Proving the ground-state spin of a dimer of corner-sharing t₂g ions with four electrons as Hund's coupling varies

The cluster has six orbitals and four electrons, with model parameters in eV:
- ion A: orbitals xz, yz and xy at ε = 0, with yz and xy raised by 0.5; U = 4, J = 0.8
- ion B: orbitals xz, yz and xy at ε = −2, with yz and xy raised by 0.5; U = 4, J = 0.8
Each atom has Σ εᵢnᵢ + U Σ nᵢ↑nᵢ↓, plus Kanamori's (U − 5J/2)nᵢnⱼ − 2J Sᵢ·Sⱼ + J(c†ᵢ↑c†ᵢ↓cⱼ↓cⱼ↑ + h.c.) for each pair of its orbitals. The hopping −t Σσ (c†ᵢσ cⱼσ + h.c.) has t = 0.4 for A(xz)–B(xz) and A(yz)–B(yz).

Let H(λ) be this Hamiltonian with J multiplied by λ. E(S) is the finite model's lowest energy with four electrons and total spin S. Which spin is lowest at each point of 0.4 ≤ λ ≤ 1?

Lower bounds are rounded down, intervals where the spin is proved are rounded inwards, and those that contain a crossing outwards. Percentages come from the printed intervals.

Values on a grid prove nothing in between, but each E is a minimum of functions linear in λ, and so is concave. It therefore lies above the chord through any two lower bounds, between their points, and below the straight line ⟨H(λ)⟩ of any one trial state, whose slope is that state's energy of the J terms per unit λ. The lower bounds below come from verified Cholesky factorizations (the numbers of multiplets are 105 for S = 0 and 105 for S = 1; 0.2 s in all), and the lines from the lowest state at each point, rounded upwards.

λ | E(0) ≥ | line above E(0) | E(1) ≥ | line above E(1) | other spins ≥
0.4 | 2.7729 | 4.6294 − 4.641λ | 2.8510 | 4.7883 − 4.8428λ | 2.9439
0.65 | 1.6012 | 4.6673 − 4.7168λ | 1.6038 | 4.9872 − 5.205λ | 1.6434
0.7 | 1.3652 | 4.6724 − 4.7243λ | 1.3399 | 5.0909 − 5.3583λ | 1.3691
0.8 | 0.8922 | 4.6811 − 4.736λ | 0.7836 | 5.4182 − 5.793λ | 0.7980
0.9 | 0.4181 | 4.6885 − 4.7448λ | 0.1795 | 5.83 − 6.2781λ | 0.1920
1 | −0.0567 | 4.695 − 4.7516λ | −0.4673 | 6.1618 − 6.6289λ | −0.4473

The lines above E(0) from λ = 0.4 and 0.65 meet at λ ≈ 0.500, at a height of 2.3089. The nearest rival chord, under E(1), is at 2.3521 there and clears both ends too, so S = 0 on that whole interval. Between λ = 0.65 and 0.7, the chord under E(1) minus the line 4.6673 − 4.7168λ above E(0) goes from 0.00242 to −0.02564, which gives S = 0 from 0.65 up to 0.6543. Between λ = 0.7 and 0.65, the chord under E(0) minus the line 5.0909 − 5.3583λ above E(1) goes from 0.02511 to −0.006805, which gives S = 1 from 0.7 down to 0.661. The points were chosen one at a time, each near the middle of a long stretch that was still open. Using every interval's chords and the lines from its two ends, they decide this much:

point added | proved | share of the range left open
0.4 and 1 | S = 0 on (0.4, 0.487); S = 1 on (0.98, 1) | 82%
0.8 | S = 0 on (0.4, 0.548); S = 1 on (0.767, 0.832) and (0.951, 1) | 56%
0.7 | S = 0 on (0.4, 0.618); S = 1 on (0.663, 0.832) and (0.951, 1) | 27%
0.9 | S = 0 on (0.4, 0.618); S = 1 on (0.663, 1) | 7.5%
0.65 | S = 0 on (0.4, 0.6543); S = 1 on (0.6557, 1) | 0.23%

The singlet and the triplet cross somewhere in 0.6543 ≤ λ ≤ 0.6557. At λ = 0.65 their lines' slopes are −4.7168 and −5.205, so raising λ favours the triplet.